A sum of squares for a multi-spin Ising model in a transverse field on a wheel with five spokes

Each site has a spin ½ with Pauli matrices X, Y, Z, and a string is a product of these. Enclose the lowest eigenvalue E₀ of
  (a) H = Z₁Z₂Z₆ + Z₁Z₅Z₆ + Z₂Z₃Z₆ + Z₃Z₄Z₆ + Z₄Z₅Z₆ − X₁ − X₂ − X₃ − X₄ − X₅ − X₆
  (b) H = 4Z₁Z₂Z₆ + 4Z₁Z₅Z₆ + 4Z₂Z₃Z₆ + 4Z₃Z₄Z₆ + 4Z₄Z₅Z₆ − X₁ − X₂ − X₃ − X₄ − X₅ − 3X₆

Bounds are rounded outwards (lower ones down, upper ones up). Unless stated otherwise, percentages come from the rounded numbers as printed.

(a) Giving each term its own lowest eigenvalue, E₀ ≥ −11. The aim is to write the energy as a constant plus squares A†A, whose means cannot be negative. H is unchanged by the site permutations (1 2 3 4 5) and (1 2)(3 5). Average the ground state over the group that these generate, and write ≃ between operators that then have equal means. Then H ≃ 5Z₁Z₂Z₆ − 5X₁ − X₆. In A†A, two strings with real coefficients leave a cross term only if they commute, and a relative factor i reverses that. Take
  A₁ = 6 + 4Z₁Z₅Z₆ + Z₃Z₄Z₆ − 5X₆
    A₁² = 78 + 48Z₁Z₅Z₆ + 12Z₃Z₄Z₆ − 60X₆ + 8Z₁Z₃Z₄Z₅ ≃ 78 + 60Z₁Z₂Z₆ − 60X₆ + 8Z₁Z₂Z₃Z₄
  A₂ = 6 + 3Z₃Z₄Z₆ − 6X₃ + 2iZ₂Y₃Z₆ + Z₂Z₄ − Z₃Z₅
    A₂†A₂ = 87 + 36Z₃Z₄Z₆ − 72X₃ + 12Z₂Z₄ − 12Z₃Z₅ + 30Z₂Z₃Z₆ − 6Z₄Z₅Z₆ − 4Z₂X₃Z₅Z₆ − 2Z₂Z₃Z₄Z₅ ≃ 87 + 60Z₁Z₂Z₆ − 72X₁ − 4Z₁X₂Z₄Z₆ − 2Z₁Z₂Z₃Z₄
Let W = A₁² + 5A₂†A₂, and compare it with the energy term by term:
operator | coefficient in W | in 72H
Z₁Z₂Z₆ | 60 + 5·60 = 360 | 360
X₁ | 5·(−72) = −360 | −360
X₆ | −60 | −72
Z₁Z₂Z₃Z₄ | 8 + 5·(−2) = −2 | 0
Z₁X₂Z₄Z₆ | 5·(−4) = −20 | 0
1 | 78 + 5·87 = 513 | 0
So 72H ≃ W − 513 − 12X₆ + 2Z₁Z₂Z₃Z₄ + 20Z₁X₂Z₄Z₆. As ⟨W⟩ ≥ 0 and no string's mean exceeds 1 in size, E₀ ≥ (−513 − 12 − 2 − 20)/72 = −547/72 ≥ −7.5973.

For an upper bound, start from the state with X₁ = X₂ = X₃ = X₄ = X₅ = X₆ = 1. With c = cos θ and s = sin θ, U = exp(iθG/2) has U†PU = cP + i·sPG if P anticommutes with G. Apply U in turn for
  G = Z₃Y₄Z₆, c₁ = 24/25, s₁ = −7/25
  G = Z₄Y₅Z₆, c₂ = 24/25, s₂ = −7/25
  G = Y₂Z₃Z₆, c₃ = 24/25, s₃ = −7/25
  G = Y₁Z₂Z₆, c₄ = 24/25, s₄ = −7/25
Only products of the fixed strings have nonzero means in the starting state, so ⟨Z₁Z₂Z₆⟩ = s₄ = −7/25, ⟨Z₁Z₅Z₆⟩ = 0, ⟨Z₂Z₃Z₆⟩ = s₃ = −7/25, ⟨Z₃Z₄Z₆⟩ = s₁ = −7/25, ⟨Z₄Z₅Z₆⟩ = s₂ = −7/25, ⟨X₁⟩ = c₄ = 24/25, ⟨X₂⟩ = c₃c₄ = 576/625, ⟨X₃⟩ = c₁c₃ = 576/625, ⟨X₄⟩ = c₁c₂ = 576/625, ⟨X₅⟩ = c₂ = 24/25, ⟨X₆⟩ = c₁c₂c₃c₄ = 331776/390625. This gives ⟨H⟩ = −7/25 − 7/25 − 7/25 − 7/25 − 24/25 − 576/625 − 576/625 − 576/625 − 24/25 − 331776/390625 ≤ −6.6541.

Hence −7.5973 ≤ E₀ ≤ −6.6541, a gap of 14% of the trial energy's depth below the spectrum's mean (at 0). Numerically (uncertified) E₀ ≈ −6.9467, so the lower bound has 69% of the slack. Of the unrounded lower bound's slack in the ground state, in shares rounded to add up, the squares in turn hold 27%, 21%, and the leftover terms 52%.

(b) Term by term, E₀ ≥ −28. Average as before. Then H ≃ 20Z₁Z₂Z₆ − 5X₁ − 3X₆. Take
  A₁ = 3 + 12Z₂Z₃Z₆ − 3X₄ + 3X₆ − 3iZ₂Y₃Z₆ + 4iZ₃Y₄Z₆ − 2iZ₁Z₂Y₆ − 3iZ₂Z₃Y₆ + 9Z₂Z₄
    A₁†A₁ = 290 + 90Z₂Z₃Z₆ − 18X₄ − 54X₆ + 54Z₂Z₄ − 72X₃ − 48Z₁Z₃X₆ + 240Z₃Z₄Z₆ − 18X₄X₆ − 18Z₂Y₃Y₆ + 24Z₃Y₄Y₆ + 12Z₁Z₂Z₆ + 54Z₂Z₄X₆ + 18X₃X₆ + 12Z₁Z₃ ≃ 290 + 342Z₁Z₂Z₆ − 90X₁ − 54X₆ + 66Z₁Z₃ + 6Z₁Z₃X₆ + 6Y₁Z₂Y₆
Let W = A₁†A₁:
operator | in W | in 18H
Z₁Z₂Z₆ | 342 | 360
X₁ | −90 | −90
X₆ | −54 | −54
Z₁Z₃ | 66 | 0
Z₁Z₃X₆ | 6 | 0
Y₁Z₂Y₆ | 6 | 0
1 | 290 | 0
So 18H ≃ W − 290 + 18Z₁Z₂Z₆ − 66Z₁Z₃ − 6Z₁Z₃X₆ − 6Y₁Z₂Y₆. Thus E₀ ≥ (−290 − 18 − 66 − 6 − 6)/18 = −193/9 ≥ −21.4445.

For an upper bound, start from the uniform mixture with Z₁Z₂Z₆ = Z₂Z₃Z₆ = Z₃Z₄Z₆ = Z₁Z₅Z₆ = Z₄Z₅Z₆ = −1. Apply U for
  G = Z₁Z₂Y₆, c₁ = 40/41, s₁ = 9/41
Then ⟨Z₁Z₂Z₆⟩ = ⟨Z₁Z₅Z₆⟩ = ⟨Z₂Z₃Z₆⟩ = ⟨Z₃Z₄Z₆⟩ = ⟨Z₄Z₅Z₆⟩ = −c₁ = −40/41, ⟨X₁⟩ = ⟨X₂⟩ = ⟨X₃⟩ = ⟨X₄⟩ = ⟨X₅⟩ = 0, ⟨X₆⟩ = s₁ = 9/41. This gives ⟨H⟩ = 4·(−40/41) + 4·(−40/41) + 4·(−40/41) + 4·(−40/41) + 4·(−40/41) − 3·(9/41) = −827/41 ≤ −20.1707.

Hence −21.4445 ≤ E₀ ≤ −20.1707, a gap of 6.3% of the trial energy's depth below the spectrum's mean (at 0). Numerically E₀ ≈ −20.5480, so the lower bound has 70% of the slack.